Umbrella motion of bromochloroamine

Let x measure the pyramidal distortion at N in bromochloroamine (SMILES ClNBr), as mass-weighted distance from planarity along a relaxed path, in units of 1.6 √u Å. In cm⁻¹, on the whole line,

H = −6.59 d²/dx² + V, V = −16306x² + 12006x⁴.

V was fitted to CCSD(T)/def2-TZVPP energies for |x| ≤ 1.0 (rms error 300 cm⁻¹); the rounded numbers define H. Bound the lowest even and odd levels, E₀ and E₁, and their difference δ. All claims are about this model, not about experiment.

Bounds, including derived ones and any figure marked "at most", are rounded outwards (lower ones down, upper ones up). Ratios and the percentage come from the printed numbers.

V has minima of −5536.5 at x = ±0.824, with harmonic quantum 927.2. A tangent to V as a function of x² is an oscillator that lies under it:

V ≈ −5539 + 3.67076x² + 12006(x² − 0.67923)².

Dropping the last term gives E₀ ≥ −5535, from −5539.0 + √(6.59·3.67076). That falls short of the best upper bound below by 99.7% of the zero-point energy, 458.6. The tangent at x² = 0.6804 gives E₁ ≥ −5515, from −5558.1 + 3√(6.59·31.7648).

Bazley and Fox keep part of what was dropped: R² ≥ RPR for any projector P. For that take

V = −20290.14 + 14909.6x² + 12006(x² − 1.3)².

Its oscillator has states |n⟩ at −20290.14 + 313.455(2n + 1), and R = x² − 1.3 has ⟨n|R|n⟩ = 0.01051(2n + 1) − 1.3 and ⟨n + 2|R|n⟩ = 0.01051√((n + 1)(n + 2)). The rest of V is 12006R². With P on the first N states of a given parity, only finitely many levels move. For N = 1, R|0⟩ = −1.289|0⟩ + 0.01487|2⟩, so the even block is

[−13.4, −230.1; −230.1, −18720.2],

with lowest eigenvalue at least −18724; the first unmoved even level is −17470. The smaller of the two bounds E₀, and is still below the tangent bound. Upper ends in the table are Ritz values in the same N + 1 states.

The width, and δ, are taken from the bounds on E₀ and E₁ before rounding.

N | E₀ | width of E₀ | δ | time
1 | [−18724, −469] | 18000 | ≤ 18000 | 9 ms
7 | [−11228, −4213] | 7000 | ≤ 6900 | 10 ms
14 | [−5078.49, −5077.88] | 0.60 | ≤ 0.60 | 20 ms
21 | [−5077.901475, −5077.901473] | 8.1×10⁻⁷ | ≤ 7.4×10⁻⁷ | 30 ms
28 | [−5077.901475, −5077.901474] | 6.5×10⁻¹³ | [2.0645×10⁻¹⁰, 2.0718×10⁻¹⁰] | 40 ms
35 | [−5077.901475, −5077.901474] | 4.0×10⁻¹⁸ | [2.06602×10⁻¹⁰, 2.06603×10⁻¹⁰] | 40 ms

The two brackets separate at N = 28. At N = 14 the lower bound on E₀ is off by at most 0.59 and the upper one by at most 0.022. The last row also gives E₂ in [−4181.5439, −4181.5438] and E₃ in [−4181.5439, −4181.5438]. Since E₀ < V(0) = 0, the ground state of bromochloroamine dips at planarity; the higher eigenvalues of the last row's matrices show that exactly 14 levels lie below the barrier. The splitting is 6.1937 to 6.1939 Hz. The semiclassical estimate 927.2·exp(−28.013)/√(eπ) = 2.17×10⁻¹⁰, with the barrier integral at the harmonic level, is 1.05 times δ.

With the same V and other masses, and R chosen afresh for each:

change | kinetic coefficient | N | E₀ | δ | lower end/2.06602×10⁻¹⁰
D for H throughout | 4.95 | 40 | [−5138.46, −5138.45] | [1.4401×10⁻¹², 1.4402×10⁻¹²] | 0.00697
T for H throughout | 4.23 | 40 | [−5168.28, −5168.27] | [6.8774×10⁻¹⁴, 6.8775×10⁻¹⁴] | 0.000333

Gaps and ratios use the printed bounds unless stated. Intermediate decimals and uncertified values are each rounded from full precision. The final bounds are the row N = 35, and the worked block is the row N = 1.